Torsional levels of 3-fluorostyrene

Let φ be the C(on the substituted side)–C–C–C dihedral angle of 3-fluorostyrene (SMILES C=Cc1cccc(F)c1). In cm⁻¹, on 2π-periodic functions,

H = −(d/dφ)F(d/dφ) + V, F = 1.35 + 0.07 cos φ + 0.13 cos 2φ,
V = 492 − 19 cos φ − 594 cos 2φ − 12 cos 3φ + 135 cos 4φ − 2 cos 5φ.

V was fitted to MP2/def2-TZVP energies along a relaxed scan (rms error 20 cm⁻¹), and F to the inverse reduced moment of inertia; the rounded numbers define H. Let E₀ < E₁ < … be the levels whose states are even in φ. Bound the ground level E₀ and the spacings above it, and find what they prove about the shape of 3-fluorostyrene. All claims are about this model, not about experiment.

Bounds, including derived ones, the tabulated min U and any figure marked "at least", are rounded outwards (lower ones down, upper ones up). Percentages come from the printed numbers.

Between 0° and 180°, V peaks at 90° (1221.0). The well at 0° has V = 0.00 and V″ = 393.00, so its harmonic quantum is √(2·1.5500·393.00) = 34.90 and its harmonic ground level 17.45. The well at 180° has V = 66.00 and V″ = 39.000, so its harmonic quantum is √(2·1.4100·39.000) = 10.49 and its harmonic ground level 71.25.

For any S(φ), Barta's inequality with exp S gives E₀ ≥ min U, where U = V − (FS′)′ − FS′². A cosine series S makes U a polynomial in cos φ, whose minimum is checked by Sturm's theorem.

S = 13 cos φ gives U ≈ 383.42 − 5.25 cos φ − 490.00 cos 2φ − 6.51 cos 3φ + 140.49 cos 4φ − 2.00 cos 5φ, with the minima 18.38 at 12° and 39 at 163°.

S = 16.5964 cos φ + 4.933 cos 2φ − 2.552 cos 3φ gives a U with the minima 20.6259 at 10°, 20.6440 at 42° and 20.6726 at 157°.

S = 19.6455 cos φ + 1.36095 cos 2φ − 0.44541 cos 3φ − 0.4823 cos 4φ gives a U with the minima 20.70930 at 8°, 20.70982 at 23° and 20.70982 at 160°.

cosines in S | best min U found | distance to the upper bound 20.717772, relative to the zero-point energy 20.7 | time
1 | 18.3 | 12% | 80 ms
2 | 18.4 | 11% | 100 ms
3 | 20.625 | 0.45% | 200 ms
4 | 20.7093 | 0.041% | 300 ms
6 | 20.71705 | 0.0035% | 400 ms

Excited levels need another argument. Keep cos mφ for m ≤ M. Within the omitted waves H ≥ 1.21m², and only the first 5 of them couple back, so a finite matrix bounds every level from below. That floor passes E₁ only from m ≈ √(80.01/1.21) = 8.1. The upper ends are Ritz values, and the results after this table use M = 30. Rows that would repeat the one above are left out.

M | E₀ | E₁ | time
6 | [−104, 25] | [−78, 82] | 8 ms
12 | [20.687, 20.722] | [46, 81] | 10 ms
18 | [20.717770, 20.717773] | [80.009326, 80.009366] | 20 ms
24 | [20.717771, 20.717772] | [80.009352, 80.009353] | 20 ms

In this table Barta's bound with 4 cosines is passed at M = 18. The lowest harmonic level, 17.45, is too low by at least 3.2.

With E₁ in [80.009352, 80.009353], the spacing E₁ − E₀ is 59.291 to 59.292. The same truncation works in the other sector, where the bounds are subtracted before rounding. Among sin mφ, the lowest level is 46.143 to 46.144 above E₀. E₀ is about 1200.3 below the lowest peak, at 90°.

Which levels belong to the well at 180°? A Ritz vector's residual, over the certified distance to the neighbouring levels, bounds the error in any probability (Davis–Kahan), here by 9×10⁻⁷. The weights from 90° to 180°, with its symmetric images, are:

level | energy | weight
E₀ | [20.717771, 20.717772] | ≤ 0.001
E₁ | [80.009352, 80.009353] | ≥ 0.999

So E₁ is the first of these levels to lie mostly in that range, and it is below the well's rim, 1221.0. That conformer of 3-fluorostyrene is 59.291 to 59.292 cm⁻¹ above the ground level. Against the well at 0°, the minima alone would say 66.00, and the harmonic levels 53.80.

Gaps and ratios use the printed bounds unless stated. Intermediate decimals and uncertified values are each rounded from full precision, but the harmonic levels and the differences between wells use the printed ones.